Bounds from concavity in the ionic Hubbard model on a two-dimensional net with pentagons, 8-rings and five sites per cell at n = 1

Spin-½ electrons move on an infinite two-dimensional lattice with sites A, B, C, D and E in each cell. Each cell's bonds, with the far end's cell offset in brackets, are of four types:
  α: A–B, A–D(0,1)
  β: A–C, C–A(0,1)
  γ: A–E, E–A(1,0)
  δ: B–D
Coordination numbers are 6 for A, and 2 for B, C, D and E.

  H = −Σ_bonds t T_ij + Σ_sites [U d_i + ε n_i],

with T_ij = Σ_σ (c†_iσ c_jσ + h.c.), n_i = n_i↑ + n_i↓ and d_i = n_i↑ n_i↓. Here t = 1 and U = 2; ε = −0.5 on A; ε = 0.5 on B, C, D and E. There is n = 1 electron per site, and e is the ground-state energy per site. What do energy bounds at other values of U prove about w = ⟨∂H/∂U⟩ per site, in any ground state at U = 2?

Bounds on e and w are rounded outwards (lower ones down, upper ones up). Gaps come from the printed numbers.

Here w = 0.2⟨d_i on A⟩ + 0.4⟨d_i on B and D⟩ + 0.2⟨d_i on C⟩ + 0.2⟨d_i on E⟩, averaged over equivalent terms. The ground state at U = 2 is a trial state at any other U, so e(U) ≤ e(2) + (U − 2)w. A lower bound at a larger U therefore limits w from below, and one at a smaller U from above.

Lower bounds come from Anderson's argument. In a symmetry-averaged state equivalent terms have equal means, so one cell of H − μ Σ n_i has the same mean as any cluster operator h with the same total coefficient for each type of term. That mean is at least the lowest level of h over all particle numbers, or the sum of these if several clusters share h. The equivalent sites are B ~ D. The coefficients are optimized on the sites A00 C00 B01 D01 (I) and A00 B00 E00 D01 (II), and then on E01 A10 C10 A11 B11 D11 E11 D12, there with T_ij and S_i·S_j allowed on further pairs (S_i the spin at i), in 10 s a point. Sites are named by position, so B10 is site B of cell (1,0). Upper bounds are from mean-field states or strips in matrix-product states of bond dimension up to 64. The gap between the two is given relative to the energy that the upper bound gains over uncorrelated sites, filled at random so as to minimize just the on-site terms.

At U = 2, with sites numbered from 1 as listed, the coefficients on four sites, at μ = 1.57, round to
  h on I = −0.9 T_14 − 2 T_12 − T_34 + 0.84 d_1 + 0.37 d_3 + 3.63 d_4 + 2 d_2 − n_1 − 0.26 n_3 − 1.88 n_4 − 1.07 n_2.
  h on II = −1.1(T_12 + T_14)/2 − 2 T_13 + 1.16 d_1 + 2 d_3 − 1.07 n_1 − 1.07 n_3.
With 0, 1, 2, … electrons the lowest levels are about 0.00, −3.40, −6.40, −8.08, −9.054, −8.27, −6.97, −4.48, −1.58 on I; 0.00, −3.17, −5.703, −5.737, −5.737, −5.737, −5.737, −3.77, −1.12 on II. The proved minima give e ≥ [−9.0539 − 5.7374 + 1.57 × 5]/5 ≥ −1.389.

At U = 4, the coefficients on four sites, at μ = 2.72, round to
  h on I = −1.02 T_14 − 2 T_12 − T_34 + 1.75 d_1 + 0.5 d_3 + 7.47 d_4 + 4 d_2 − 1.57 n_1 − 0.49 n_3 − 3.93 n_4 − 2.22 n_2.
  h on II = −0.98(T_12 + T_14)/2 − 2 T_13 + 2.25 d_1 + 0.03(d_2 + d_4)/2 + 4 d_3 − 1.65 n_1 − 0.02(n_2 + n_4)/2 − 2.22 n_3.
The levels are about 0.00, −4.79, −8.77, −11.06, −12.096, −11.56, −10.14, −6.91, −2.70 on I; 0.00, −4.01, −6.79, −6.844, −6.854, −6.856, −6.851, −4.83, −1.50 on II. The proved minima give e ≥ [−12.0962 − 6.8556 + 2.72 × 5]/5 ≥ −1.071. A separate certificate, not shown, has less rounded coefficients, and its own minima over all particle numbers give −1.070.

The table's other lower bounds, including all those on 8 sites, come from separate certificates that are not shown. Unless stated otherwise, what follows uses the better lower bound in each row.
U | lower bound, 4 sites | lower bound, 8 sites | upper bound | uncorrelated sites | gap
0 | −1.823 | −1.204 | – | – | –
0.5 | −1.702 | −1.088 | – | – | –
1 | −1.589 | −0.983 | −0.803 | 0.300 | 16%
1.5 | −1.485 | −0.886 | – | – | –
2 | −1.389 | −0.799 | −0.584 | 0.300 | 24%
3 | −1.217 | −0.646 | – | – | –
4 | −1.070 | −0.518 | −0.300 | 0.300 | 36%
6 | −0.835 | −0.325 | – | – | –
8 | −0.658 | −0.194 | – | – | –

The chords from U = 2 are:
  to 0: w ≤ (−0.584 + 1.204)/2 ≤ 0.310
  to 0.5: w ≤ (−0.584 + 1.088)/1.5 ≤ 0.336
  to 1: w ≤ (−0.584 + 0.983) ≤ 0.399
  to 1.5: w ≤ (−0.584 + 0.886)/0.5 ≤ 0.604
  to 3: w ≥ (−0.646 + 0.584) ≥ −0.062
  to 4: w ≥ (−0.518 + 0.584)/2 ≥ 0.033
  to 6: w ≥ (−0.325 + 0.584)/4 ≥ 0.064
  to 8: w ≥ (−0.194 + 0.584)/6 ≥ 0.065
So 0.065 ≤ w ≤ 0.310, from U = 8 and 0. The trial state has 0.214 (uncertified). With four sites the range is −0.013 to 0.620. The short chord to 3 is not the best, and over so small a step the gap 0.215 amounts to 0.22 in w.

At U = 1 the best chords go to 6 and 0: w ≥ (−0.325 + 0.803)/5 ≥ 0.095 and w ≤ (−0.803 + 1.204) ≤ 0.401, against 0.224 in the trial state.
At U = 4 the best chords go to 8 and 0.5: w ≥ (−0.194 + 0.300)/4 ≥ 0.026 and w ≤ (−0.300 + 1.088)/3.5 ≤ 0.226, against 0.096 in the trial state.
These two ranges overlap, so they do not prove that w changes at all. Concavity also fills in the table: e(2.5) is at least the average of −0.799 and −0.646, so at least −0.723, and at most −0.584 + 0.5 × (0.310) ≤ −0.429.